A lower bound worked in full for CsO, (3e, 3o)

The bond length is set to 2.56 Å. H is the Coulomb Hamiltonian of 3 electrons in the 3 natural orbitals of a ²B₁ CASSCF/def2-TZVP (core potential on Cs) solution, with 7 inner orbitals (4 a₁, 1 b₁, 2 b₂) kept full.

Orbitals (C2v labels; main atomic weights; outer means beyond the valence shells):
1 (a₁): σ on O; O 2p 82%, O 2s 16%
2 (b₁): O 2pπ
3 (a₁): outer O pσ

With E_pq = Σ_σ a†_pσ a_qσ, and leaving out the constant energy of the nuclei and inner orbitals, H = Σ h_pq E_pq + ½ Σ (pq|rs)(E_pq E_rs − δ_qr E_ps). The integrals below, rounded to whole millihartrees (mEh), define this finite model, whose lower bounds say nothing about the continuum. Those not related to them by permutation symmetry are zero.
h₁₁ = −1843, h₂₂ = −1706, h₃₃ = −555, h₁₃ = −430
(11|11) = 779, (22|22) = 748, (33|33) = 630, (11|22) = 664, (11|33) = 677, (22|33) = 578
(12|12) = 53, (13|13) = 187, (23|23) = 20
(11|13) = 241, (12|23) = 12, (13|22) = 193, (13|33) = 213

Enclose its lowest doublet energy E by a trial state and a certificate short enough to check.

Energy bounds are rounded outwards (lower ones down, upper ones up), and floors on eigenvalues and the certificate's constant are rounded down. Gaps come from the printed energies.

The determinant Φ with occupations |210⟩ has E₀ = 2h₁₁ + h₂₂ + (11|11) + 2(11|22) − (12|12) = −3338. These orthogonal functions have its spin:
E₃₁²Φ/2, with coupling to Φ (13|13) = 187, lies −2h₁₁ + 2h₃₃ − (11|11) + (33|33) − 2(11|22) + 2(22|33) + (12|12) − (23|23) = 2288 above it
On Φ and these, H − E₀ has the lower triangle [0; 187, 2288]. The coefficients 1, −0.08 give E ≤ −3338 − 15.2768/1.0064 ≤ −3353.17. Full CI, which is numerically exact, gives E ≤ −3353.430, so the correlation energy E₀ − E is 15.430 mEh.

On 3 electrons, H is a sum over pairs of K = (h + h′)/2 + v, where h and h′ act on the pair's two electrons and v is their repulsion. A doublet has on average 1.5 singlet and 1.5 triplet pairs. Each costs at least K's lowest eigenvalue for its spin (the D condition). The normalized pair 11 has 2×(−1843)/2 + 779 = −1064.0, and 12 has (−1843 − 1706)/2 + 664 ± 53. Here are K's blocks, as rounded lower triangles, each with a floor on its eigenvalues that was proved by exact elimination.
Singlet 11, 13, 22, 33: [−1064.0; 36.8, −335.0; 53.0, 17.0, −958.0; 187.0, −2.8, 20.0, 75.0] ≥ −1111.1
Singlet 12, 23: [−1057.5; −10.0, −532.5] ≥ −1057.7
Triplet 12, 23: [−1163.5; 34.0, −572.5] ≥ −1165.5
Triplet 13: −709.0
So E ≥ −1.5×1111.1 − 1.5×1165.5 = −3414.9, a gap of 398% of the correlation energy.

Holes give the Q condition. The full shell has the Fock elements F₁₁ = −1843 + 779 + 2×664 − 53 + 2×677 − 187 = 1378, F₂₂ = −1706 + 748 + 2×664 − 53 + 2×578 − 20 = 1453, F₃₃ = −555 + 630 + 2×677 − 187 + 2×578 − 20 = 2378 and F₁₃ = 398, and the energy tr(h + F) = 1105. Its 3 holes have −F for h and the same repulsion, and form 1.5 singlet and 1.5 triplet pairs.
Singlet 11, 13, 22, 33: [−599.0; 59.4, −1014.0; 53.0, 17.0, −705.0; 187.0, 19.8, 20.0, −1748.0] ≥ −1778.0
Singlet 12, 23: [−698.5; 6.0, −1317.5] ≥ −1317.6
Triplet 12, 23: [−804.5; 18.0, −1357.5] ≥ −1358.1
Triplet 13: −1388.0
So E ≥ 1105 − 1.5×1778.0 − 1.5×1388.0 = −3644.0, a gap of 1883%.

Subtracting squares first does better. Let γ_pq = ⟨E_pq⟩ and Γ_pq,rs = Σ_στ ⟨a†_pσ a†_qτ a_sτ a_rσ⟩ = Γ_qp,sr = Γ_rs,pq in a real state, so that ⟨H⟩ = Σ h_pq γ_pq + ½ Σ (pr|qs) Γ_pq,rs. ‖B‖² is ⟨B†B⟩ summed over any spin components, P†_pq = a†_p↑a†_q↓ + a†_q↑a†_p↓ (one term if p = q), and σ_pq = a†_p σ a_q with Pauli's matrices.
s₁ = ‖P†₁₂‖² = 2 − γ₁₁ − γ₂₂ + Γ₁₂,₁₂ + Γ₁₂,₂₁
s₂ = ‖P†₂₂ + 0.36P†₁₁ + 0.03P†₃₃‖² = 1.1305 − 0.1296γ₁₁ − γ₂₂ − 0.0009γ₃₃ + 0.0648Γ₁₁,₁₁ + 0.5Γ₂₂,₂₂ + 0.00045Γ₃₃,₃₃ + 0.36Γ₁₁,₂₂ + 0.0108Γ₁₁,₃₃ + 0.03Γ₂₂,₃₃
s₃ = ‖P†₁₃ + 0.63P†₁₁ + 0.05P†₃₃‖² = 2.3994 − 1.3969γ₁₁ − 1.0025γ₃₃ − 1.36γ₁₃ + 0.19845Γ₁₁,₁₁ + Γ₁₃,₁₃ + Γ₁₃,₃₁ + 0.00125Γ₃₃,₃₃ + 1.26Γ₁₁,₁₃ + 0.0315Γ₁₁,₃₃ + 0.1Γ₁₃,₃₃
s₄ = ‖σ₁₃ − 0.08σ₃₁ − 0.02σ₂₂‖² = 0.0192γ₁₁ + 0.0012γ₂₂ + 3γ₃₃ − 2.0128Γ₁₃,₁₃ − 1.0064Γ₁₃,₃₁ − 0.0012Γ₂₂,₂₂ + 0.48Γ₁₁,₃₃ + 0.0736Γ₁₂,₂₃ + 0.0368Γ₁₂,₃₂

In ⟨H⟩ − 31.9s₁ − 135s₂ − 83s₃ − 356s₄, these coefficients change:
constant: −2×31.9 − 1.1305×135 − 2.3994×83 ≥ −415.57
γ₁₁: −1843 + 31.9 + 0.1296×135 + 1.3969×83 − 0.0192×356 ≈ −1684.5
γ₂₂: −1706 + 31.9 + 135 − 0.0012×356 ≈ −1539.53
γ₃₃: −555 + 0.0009×135 + 1.0025×83 − 3×356 ≈ −1539.67
γ₁₃: −860 + 1.36×83 = −747.12
Γ₁₁,₁₁: 389.5 − 0.0648×135 − 0.19845×83 ≈ 364.28
Γ₁₂,₁₂: 664 − 31.9 = 632.1
Γ₁₂,₂₁: 53 − 31.9 = 21.1
Γ₁₃,₁₃: 677 − 83 + 2.0128×356 ≈ 1310.56
Γ₁₃,₃₁: 187 − 83 + 1.0064×356 ≈ 462.28
Γ₂₂,₂₂: 374 − 0.5×135 + 0.0012×356 ≈ 306.93
Γ₃₃,₃₃: 315 − 0.00045×135 − 0.00125×83 ≈ 314.84
Γ₁₁,₁₃: 482 − 1.26×83 = 377.42
Γ₁₁,₂₂: 53 − 0.36×135 = 4.4
Γ₁₁,₃₃: 187 − 0.0108×135 − 0.0315×83 − 0.48×356 ≈ 12.05
Γ₁₂,₂₃: 24 − 0.0736×356 ≈ −2.2
Γ₁₂,₃₂: 386 − 0.0368×356 ≈ 372.9
Γ₁₃,₃₃: 426 − 0.1×83 = 417.7
Γ₂₂,₃₃: 20 − 0.03×135 = 15.95
Sharing each, unrounded, among its equal moments gives new integrals, and a new K.
Singlet 11, 13, 22, 33: [−955.94; 2.73, 160.75; 4.40, 16.97, −925.67; 12.05, 31.21, 15.95, −910.00] ≥ −958.94
Singlet 12, 23: [−958.81; −1.43, −941.60] ≥ −958.94
Triplet 12, 23: [−1001.01; −0.77, −981.60] ≥ −1001.05
Triplet 13: at least −763.81
So E ≥ −415.57 − 1.5×958.94 − 1.5×1001.05 ≥ −3355.56, a gap of 14%, and with the short trial state −3355.56 ≤ E ≤ −3353.17.

What each square buys, with the weights optimized afresh each time:
square | E ≥ with those up to it | E ≥ with all but it
s₁ | −3388.8 | −3383.7
s₂ | −3374.2 | −3384.0
s₃ | −3368.5 | −3369.1
s₄ | −3355.6 | −3368.5

A semidefinite program over all squares of aa, a†a† and a†a (DQG) certifies −3353.700 (a gap of 1.7%, in 0.02 s). Adding T1 and T2′, the sums of two squares of cubic operators whose three-electron terms cancel, gives −3353.431 (exact but for rounding).